Temple and Schur bounds for Fe₄ as a sulfide-bridged cubane

Sites 1, 2, 4 are Fe²⁺ (s = 2); site 3 is Fe³⁺ (s = 5/2). H = Σ J Sᵢ·Sⱼ over 6 bonds (model values, cm⁻¹):
J = 250 on 1–3
J = 200 on 2–3, 3–4
J = 50 on 1–2, 2–4
J = 40 on 1–4
Bound E(S), the lowest energy of total spin S, and find the ground state's spin.

Bounds are rounded outwards (lower ones down, upper ones up), and the squared elements w and the terms of Schur's sum are rounded up. Errors and differences come from the printed numbers.

With S(…) summing spins, H is H₀ = 40 S₁·S₄ + 50 S(1,4)·S₂ + 200 S(1,2,4)·S₃ plus V = 50 S₁·S₃. If S(1,4) and S(1,2,4) have spins a and b, H₀ has Kambe's levels ε = −5 a(a+1) − 75 b(b+1) + 100 S(S+1) − 1265. Also 50 S₁·S₃ ≥ −50×2×(5/2 + 1) = −350.

By Weyl, a sector's nth level is at least its nth ε − 350; ρ is this bound for n = 2. Its first Kambe state has ⟨H⟩ = η ≥ E, where each bond of V adds J × projection factors × the dot product of the groups it joins. V's squared elements w to other states follow from 6j symbols, and only nonzero ones are listed. Temple gives E ≥ η − Σw/(ρ − η) if η < ρ. The Schur complement gives E ≥ L if L < ρ and Σ w/(ε − 350 − L) ≤ η − L.

S = 7/2, 18 multiplets: (a, b) = (4, 6) at ε = −2940, (4, 5) at −2040, (3, 5) at −2000, (4, 4) at −1290, …
  η = −2940 + 50×(1/3)×(−35/2) = −9695/3, between −3231.667 and −3231.666, and ρ = −2390.
  To (4, 5) at −2040: w = 50²×455/792 < 1437
  To (3, 5) at −2000: w = 50²×455/264 < 4309
  Temple: E ≥ −3231.667 − 5746/841.666 ≥ −3238.50.
  Schur: L = −3238.22 works, as 1437/848.22 + 4309/888.22 ≤ 1.695 + 4.852 = 6.547 ≤ 6.553.

S = 5/2, 18 multiplets: (a, b) = (4, 5) at ε = −2740, (3, 5) at −2700, (4, 4) at −1990, (3, 4) at −1950, …
  η = −2740 + 50×(11/30)×(−15) = −3015, and ρ = −3050.
  To (3, 5) at −2700: w = 50²×3/4 = 1875
  To (4, 4) at −1990: w = 50²×7/8 = 2187.5
  To (3, 4) at −1950: w = 50²×11/8 = 3437.5
  Temple fails, as η ≥ ρ.
  Schur: L = −3081.63 works, as 1875/31.63 + 2187.5/741.63 + 3437.5/781.63 ≤ 59.28 + 2.95 + 4.398 = 66.628 ≤ 66.63.

Diagonalization certifies −3237.0662 ≤ E(7/2) ≤ −3237.0661. Errors from that upper end, relative to η − E ≈ −3231.666 + 3237.0661 = 5.4001, with Schur and Ritz keeping the lowest Kambe states exactly:
  Weyl: ≥ −3290 (980%)
  Temple: ≥ −3238.50 (27%)
  1 state: ≥ −3238.22 (21%), ≤ −3231.666 (100%)
  2 states: ≥ −3237.81 (14%), ≤ −3233.12 (73%)
  3 states: ≥ −3237.0746 (0.16%), ≤ −3237.018 (0.89%)
  5 states: ≥ −3237.0701 (0.074%), ≤ −3237.040 (0.48%)
  9 states: ≥ −3237.0662 (<0.01%), ≤ −3237.0660 (<0.01%)
Second-order perturbation theory, −3231.666 − 1437/900 − 4309/940 ≈ −3237.85, is too low by 15% of η − E.

For other spins Weyl gives E(3/2) ≥ −2840 from (4, 4), E(1/2) ≥ −2540 from (4, 3), E(9/2) ≥ −2390 from (4, 6), and no less for the rest. So S = 7/2 is lowest, by between −3081.63 + 3237.0661 = 155.4361 and −3015 + 3237.0662 = 222.0662 cm⁻¹.